Order of two Bloch levels at Γ in a hexagonal lattice with space group P6̄m2

A particle in the infinite continuum has H = −∇² + V, with

V = 0.3 C₁ − 0.2 C₂
C₁ = cos z
C₂ = [sin x − sin y − sin(x − y)] cos z

The coordinates are the phases bᵢ·r of the cell's reciprocal basis, so ∇² = ∂x² + ∂x∂y + ∂y² + 1.5∂z², with energies in units of ħ²b₁²/2m. Reciprocal vectors G = (h, j, l) have integer entries, and |G|² = h² + hj + j² + 1.5l².

At Bloch vector k = (0, 0, 0), sector A is even under (x, y, z) → (−x + y, y, z) and (x, x − y, z), and odd under (x, y, −z). Sector B is even under (−x + y, y, z) and (−x + y, −x, −z). Bound their lowest levels, E_A and E_B, and Δ = E_B − E_A.

Bounds and percentage ranges are rounded outwards (lower limits down, upper ones up). Percentages and bounds on Δ come from the printed numbers.

Term by term V ≥ −(0.3×1 + 0.2×3) = −0.9, and subdividing the cell proves V ≥ v = −0.82.

Sector A has symmetrized waves of kinetic energy 1.5, 2.5, 2.5, …, of which six are needed.

function | kinetic energy t | mean square
f₁ = sin z | 1.5 | 1/2
f₂ = [sin x − sin y − sin(x − y)] sin z | 2.5 | 3/4
f₃ = sin 2z | 6 | 1/2
f₄ = [sin x − sin y − sin(x − y)] sin 2z | 7 | 3/4
f₅ = sin 3z | 13.5 | 1/2
f₆ = [sin x − sin y − sin(x − y)] sin 3z | 14.5 | 3/4

C₁f₁ = (1/2) f₃
C₂f₁ = (1/2) f₄
Vf₁ = 0.15 f₃ − 0.1 f₄
C₁f₃ = (1/2) f₁ + (1/2) f₅
C₂f₃ = (1/2) f₂ + (1/2) f₆
Vf₃ = 0.15 f₁ − 0.1 f₂ + 0.15 f₅ − 0.1 f₆

So f₁ has energy θ = 1.5, and squared couplings (after normalization) w₃ = 0.15² = 0.0225 and w₄ = 0.1²×(3/2) = 0.015. Orthogonal to f₁ and f₃, H ≥ t + v ≥ 2.5 − 0.82 = 1.68. So E = 1.4917 is a lower bound if the Schur complement of H − E on f₁ and f₃ is nonnegative. Each other function lowers that by at most the product of its couplings over t + v − E, which leaves 1/2 × [[a, b], [b, c]], with
a = 0.0083 − 0.015/4.6883 ≥ 0.0051
c = 4.5083 − 0.015/0.1883 − 0.0225/11.1883 − 0.015/12.1883 ≥ 4.42539
b = 0.15
As a > 0 and ac ≥ b², E_A ≥ 1.4917. From above, f₁ + u f₃ has energy (1.5 + 0.3 u + 6 u²)/(1 + u²), and u = −0.033 gives E_A ≤ 1.4951.

Sector B starts at t = 0, 1, 1, …, of which six are needed.

function | t | mean square
g₁ = 1 | 0 | 1
g₂ = sin x − sin y − sin(x − y) | 1 | 3/2
g₃ = cos z | 1.5 | 1/2
g₄ = [sin x − sin y − sin(x − y)] cos z | 2.5 | 3/4
g₅ = cos 2z | 6 | 1/2
g₆ = [sin x − sin y − sin(x − y)] cos 2z | 7 | 3/4

C₁g₁ = g₃
C₂g₁ = g₄
Vg₁ = 0.3 g₃ − 0.2 g₄
C₁g₃ = (1/2) g₁ + (1/2) g₅
C₂g₃ = (1/2) g₂ + (1/2) g₆
Vg₃ = 0.15 g₁ − 0.1 g₂ + 0.15 g₅ − 0.1 g₆

Here θ = 0, and w₃ = 0.3²/2 = 0.045 and w₄ = 0.2²×(3/4) = 0.03. Keeping g₁ and g₃, with E = −0.0493 below 1 − 0.82:
a = 0.0493 − 0.03/1.7293 ≥ 0.03195
c = 0.77465 − 0.015/0.2293 − 0.01125/5.2293 − 0.0075/6.2293 ≥ 0.70587
b = 0.15
As a > 0 and ac ≥ b², E_B ≥ −0.0493. From above, g₁ + u g₃ has energy (0.3 u + 0.75 u²)/(1 + 0.5 u²), and u = −0.2 gives E_B ≤ −0.0294.

So far −1.5444 ≤ Δ ≤ −1.5211, which already puts B lower. Now let P project on a sector's n functions of least kinetic energy, listed above or not. Ritz's upper bound ignores the rest. Schur's lower bound keeps the couplings to them, but lowers V to −0.82 among them. Aronszajn's lowers W = V + 0.82 ≥ 0 to WP(PWP)⁻¹PW, and also bounds the second level, which Temple's inequality needs.

sector | n | Ritz (upper) | Schur | Aronszajn | Temple | (upper − best lower)/splitting | time
A | 1 | 1.5000 | 1.4907 | 1.4908 | 1.2916 | 0.60% | 4 ms
A | 3 | 1.5000 | 1.4906 | 1.4908 | 1.4617 | 0.60% | 4 ms
A | 7 | 1.4950 | 1.4917 | 1.4917 | 1.4795 | 0.21% | 4 ms
A | 16 | 1.492223 | 1.492212 | 1.492212 | 1.492093 | 0.00072% | 4 ms
B | 1 | 0.000 | −0.077 | −0.071 | −0.417 | 4.6% | 4 ms
B | 3 | 0.000 | −0.082 | −0.070 | −0.105 | 4.6% | 4 ms
B | 7 | −0.04258 | −0.04292 | −0.04291 | −0.04459 | 0.021% | 3 ms
B | 17 | −0.0428686 | −0.0428772 | −0.0428771 | −0.0429467 | 0.00055% | 4 ms

Hence −1.5351001 ≤ Δ ≤ −1.5350806, and B is lower. Among all the levels at this k (uncertified), E_A is band 8 and E_B is band 1.

First-order perturbation theory gives Δ = −1.5. Second order gives 1.5 − 0.0225/4.5 − 0.015/5.5 ≈ 1.492273 for A, which is provably too high, by 0.0032% to 0.0040% of |Δ|. For B it gives 0 − 0.045/1.5 − 0.03/2.5 ≈ −0.042000, which is provably too high, by about 0.057% of |Δ|.

Against E_A ≈ 1.492213 (from a more precise calculation), at n = 7 the Ritz value, 1.494989, is 0.002776 too high and the Schur bound, 1.491732, is 0.000481 too low. The omitted part of the state has mean kinetic energy 7.01 and mean potential −0.02 (uncertified), where the bound assumes −0.82. Giving every omitted function the least of their kinetic energies, 7, makes the Schur bound 1.491726, which changes its error by under 5%. Using the floor −0.9 instead makes the Schur bound 1.491675, which multiplies its error by 1.1.